Lower bounds from smaller clusters, for charges (−2, −1, −1, +4) of masses (3, 2, 2, 1) in a plane

Four point charges move in a continuous plane, with H = Σ pᵢ²/2mᵢ + Σᵢ<ⱼ qᵢqⱼ/rᵢⱼ and ħ = 1. Particles 1 to 4 have charges −2, −1, −1, +4 and masses 3, 2, 2, 1. E is the bottom of the spectrum, at zero total momentum, with identical particles symmetric in space. Labels such as 14 name groups of particles. Bound E by splitting H.

Bounds are rounded outwards (lower ones down, upper ones up). Gaps, and percentages of them, come from the printed numbers.

If H is split into pieces, E is at least the sum of their ground energies. An attraction −g/r with kinetic energy νk²/2, where the momentum k is conjugate to the separation, has the ground energy −2g²/ν. An isolated pair has ν = 1/mᵢ + 1/mⱼ:
attracting pairs | g | ν | energy alone
14 | 8 | 4/3 | −96
24, 34 | 4 | 1.5 | −64/3

Drop the repulsions (12, 13, 23) and divide each particle's kinetic energy equally among its attractions. Rounded down, the pairs get ν₁₄ = 2/3; ν₂₄ = ν₃₄ = 5/6, so E ≥ −2[64/(2/3) + 2 × 16/(5/6)] = −268.80. Better, particle 4 gives 0.83 to 14, 0.08 to 24 and 0.09 to 34. Then ν₁₄ = 1.163; ν₂₄ = 0.58; ν₃₄ = 0.59, and E ≥ −2[64/1.163 + 16/0.58 + 16/0.59] ≥ −219.47.

At zero total momentum p₁ can be eliminated, and any combination Σcₙpₙ with cⱼ − cᵢ = 1 (and c₁ = 0) is conjugate to the separation of i and j. A semidefinite program picks
k₁₄ = 0.422p₂ + 0.422p₃ + p₄, ν₁₄ = 1.235
k₂₄ = −0.779p₂ − 0.073p₃ + 0.221p₄, ν₂₄ = 1
k₃₄ = −0.073p₂ − 0.779p₃ + 0.221p₄, ν₃₄ = 1
To three decimals, Σνk² is 0.832p₂² + 0.832p₃² + 1.333p₄² + 0.667p₂·p₃ + 0.666p₂·p₄ + 0.666p₃·p₄, and twice the kinetic energy is 0.833p₂² + 0.833p₃² + 1.333p₄² + 0.667p₂·p₃ + 0.667p₂·p₄ + 0.667p₃·p₄. Unrounded, the latter minus the former is positive semidefinite. So E ≥ −2[64/1.235 + 2 × 16/1] ≥ −167.65.

A triple can also keep part of a repulsion. Each takes a positive part of the kinetic form, which fixes its three ν (rounded here, with their shares of the isolated values; the rest of each is spent in triples that lack that pair). Its energy is at least inf (hφ)/φ for its Hamiltonian h and any φ > 0 (Barta). Here log φ is a polynomial of 255 terms in compactified distances, and Bernstein expansions verify the infimum. With optimized shares:
124 (and likewise 134): potential −4/r₁₄ − 2.84/r₂₄ + 2/r₁₂, with ν₁₄ = 0.6635 (50%), ν₂₄ = 0.8958 (60%), ν₁₂ = 0.3720 (45%). Its pair 14 alone would have −48.23, and the triple is above −53.019.
234: potential −1.16/r₂₄ − 1.16/r₃₄ + 1/r₂₃, with ν₂₄ = 0.4055 (27%), ν₃₄ = 0.4055 (27%), ν₂₃ = 0.2458 (25%). Its pair 24 alone would have −6.637, and the triple is above −8.273.
So E ≥ −2 × 53.019 − 8.273 ≥ −114.32.

From above, 200 correlated Gaussians give E ≤ −111.50, in ball arithmetic. Relative to that energy:
pieces | E ≥ | gap | seconds
pairs, equal shares | −268.80 | 141% | –
pairs, tuned shares | −219.47 | 97% | –
pairs, mixed momenta | −167.65 | 50% | 0.02
triples | −114.32 | 2.5% | 68
Thus −114.32 ≤ E ≤ −111.50, from the row for triples. Triples close 95% of the gap that pairs leave.

The rest is uncertified. The triples' own trial energies add up to −113.59, so up to about 26% of their gap comes from bounding them, and the rest from the splitting. With the repulsions dropped, the best triples would give about −163. In the Gaussian state the repulsion is 28.8 (12, 13) and 4.69 (23), or 60% of the pairs' gap of 56.15. Each triple's mean in that state exceeds its bound. The last column is the loss, relative to |E|, of the best splitting without that triple and its copies.
triple | mean | excess, over all copies | loss without it
124 (×2) | −52.005 | 2.028 | 38%
234 | −7.491 | 0.782 | 4.5%

The relaxations' optimal ⟨1/r⟩, beside the Gaussian state's:
pairs | coupling | pairs' optimum | triples' optimum | Gaussians
12, 13 | +2 | dropped | 7.1 | 7.19
14 | −8 | 25.9 | 24 | 23.8
23 | +1 | dropped | 4.1 | 4.69
24, 34 | −4 | 16.0 | 8.8 | 8.24